Nucleation of superconductivity at a surface in a stepped magnetic field

The linearized Ginzburg–Landau operator H = −∂²/∂x² + (−i∂/∂y − A(x))² + V(x) acts in the continuum half-plane, with ∂ψ/∂x = ½ψ at x = 0. The field B = A′ is 0.5 for 0 < x < 0.5, 0 for 0.5 < x < 2.5 and 1 for x > 2.5, and A(0) = 0. V is 0.5 for 0.5 < x < 2.5, and otherwise 0. Enclose E, the bottom of the spectrum.

Bounds are rounded outwards (lower ones down, upper ones up), and the least values of G and the parabolas' minima are rounded down. Gaps come from the printed numbers.

Here A = ½x, 0.25 and x − 2.25 in turn. For ψ = e^(iky)f(x), the potential for f is (A − k)² + V, with lowest level E(k).

From above, take f = 45 + 8x − 4x² on 0 < x < 4.5, and 0 elsewhere.
x | ∫f² | ∫f′² | ∫Af² | ∫A²f²
0 to 0.5 | 16339/15 | 56/3 | 33377/240 | 39323/1680
0.5 to 2.5 | 65536/15 | 224/3 | 16384/15 | 4096/15
2.5 to 4.5 | 19456/15 | 2528/3 | 3136/3 | 111136/105
The best k is ⟨A⟩ ≈ 0.3370, with energy 0.1386 + 0.2006 − 0.1136 + 0.4733 (the last from V and the boundary), so E ≤ 0.699.

At k = 0.4, for any continuous F, expanding ∫(f′ + Ff)² ≥ 0 bounds E(k) by the least of G = F′ − F² + (A − 0.4)² + V.
x | F | G | least
0 to 0.25 | −0.5 + 0.72x | 0.63 + 0.32x − 0.2684x² | 0.630
0.25 to 0.5 | −0.49 + 0.68x | 0.5999 + 0.2664x − 0.2124x² | 0.653
0.5 to 0.75 | −0.23 + 0.16x | 0.6296 + 0.0736x − 0.0256x² | 0.660
0.75 to 1 | −0.2 + 0.12x | 0.6025 + 0.048x − 0.0144x² | 0.630
1 to 1.25 | −0.2 + 0.12x | 0.6025 + 0.048x − 0.0144x² | 0.636
1.25 to 1.5 | −0.2 + 0.12x | 0.6025 + 0.048x − 0.0144x² | 0.640
1.5 to 1.75 | −0.2 + 0.12x | 0.6025 + 0.048x − 0.0144x² | 0.642
1.75 to 2 | −0.2 + 0.12x | 0.6025 + 0.048x − 0.0144x² | 0.640
2 to 2.25 | −0.2 + 0.12x | 0.6025 + 0.048x − 0.0144x² | 0.637
2.25 to 2.5 | −0.2 + 0.12x | 0.6025 + 0.048x − 0.0144x² | 0.632
2.5 to 2.75 | −1.7 + 0.72x | 4.8525 − 2.852x + 0.4816x² | 0.651
2.75 to 3 | −1.7 + 0.72x | 4.8525 − 2.852x + 0.4816x² | 0.630
3 to 3.25 | −1.7 + 0.72x | 4.8525 − 2.852x + 0.4816x² | 0.630
3.25 to 3.5 | −1.57 + 0.68x | 5.2376 − 3.1648x + 0.5376x² | 0.630
above 3.5 | −2.69 + x | 0.7864 + 0.08x | 1.066
The boundary term has the right sign, as F(0) = −0.5 ≥ −0.5, so E(0.4) ≥ 0.630, against an uncertified estimate of 0.669.

Outside −2.5 ≤ k ≤ 2.75, |A − k| ≥ 2.5 for 0 ≤ x ≤ 2.5. Any zero of A − k then has 2.5 magnetic lengths of uniform field on each side. Cut out with Neumann ends, that oscillator starts above 0.98|B|, and the potential is higher everywhere else, so E(k) ≥ 0.98. In between, E(k) − k² is a minimum of functions linear in k, so it's concave and lies above its chords. Fine step potentials bound E(k) at each node:
k | E(k) ≥ | parabola below E back to the last node (rounded) | its minimum
−2.5 | 8.219 | – | –
0.3 | 0.669 | k² − 0.4964k + 0.7279 | 0.666 at 0.25
0.37 | 0.667 | k² − 0.6986k + 0.7886 | 0.666 at 0.349
0.5 | 0.682 | k² − 0.7546k + 0.8093 | 0.666 at 0.38
1 | 0.861 | k² − 1.1420k + 1.0030 | 0.676 at 0.57
1.8 | 0.990 | k² − 2.6388k + 2.4998 | 0.758 at 1.32
2.75 | 0.999 | k² − 4.5405k + 5.9229 | 0.768 at 2.27
The weakest stretch, −2.5 to 0.3, gives E ≥ 0.666.

Finite elements at k = 0.352 give E ≤ 0.667162. Adding nodes where the bound is weakest, with each E(k) bounded to five places:
nodes | weakest k | lower | gap/max abs(B) | seconds
2 | 0.81 | −2.8 | 3.5 | 0.5
4 | 0.30 | 0.37 | 0.30 | 0.8
7 | 0.25 | 0.66651 | 6.5e-4 | 1
9 | 0.35 | 0.667128 | 3.4e-5 | 2
With 9 nodes, the parabolas stay above the unrounded upper bound outside [0.3, 0.37], so any minimizing k lies there.

At k = 0.352, ⟨x⟩ ≈ 1.66, ⟨(A − k)²⟩ ≈ 0.0951 and E″ ≈ 1.5, and the regions hold 0.13443, 0.64753 and 0.21804 of the state (uncertified). The band dips at least 0.332 below the bulk Landau level 1.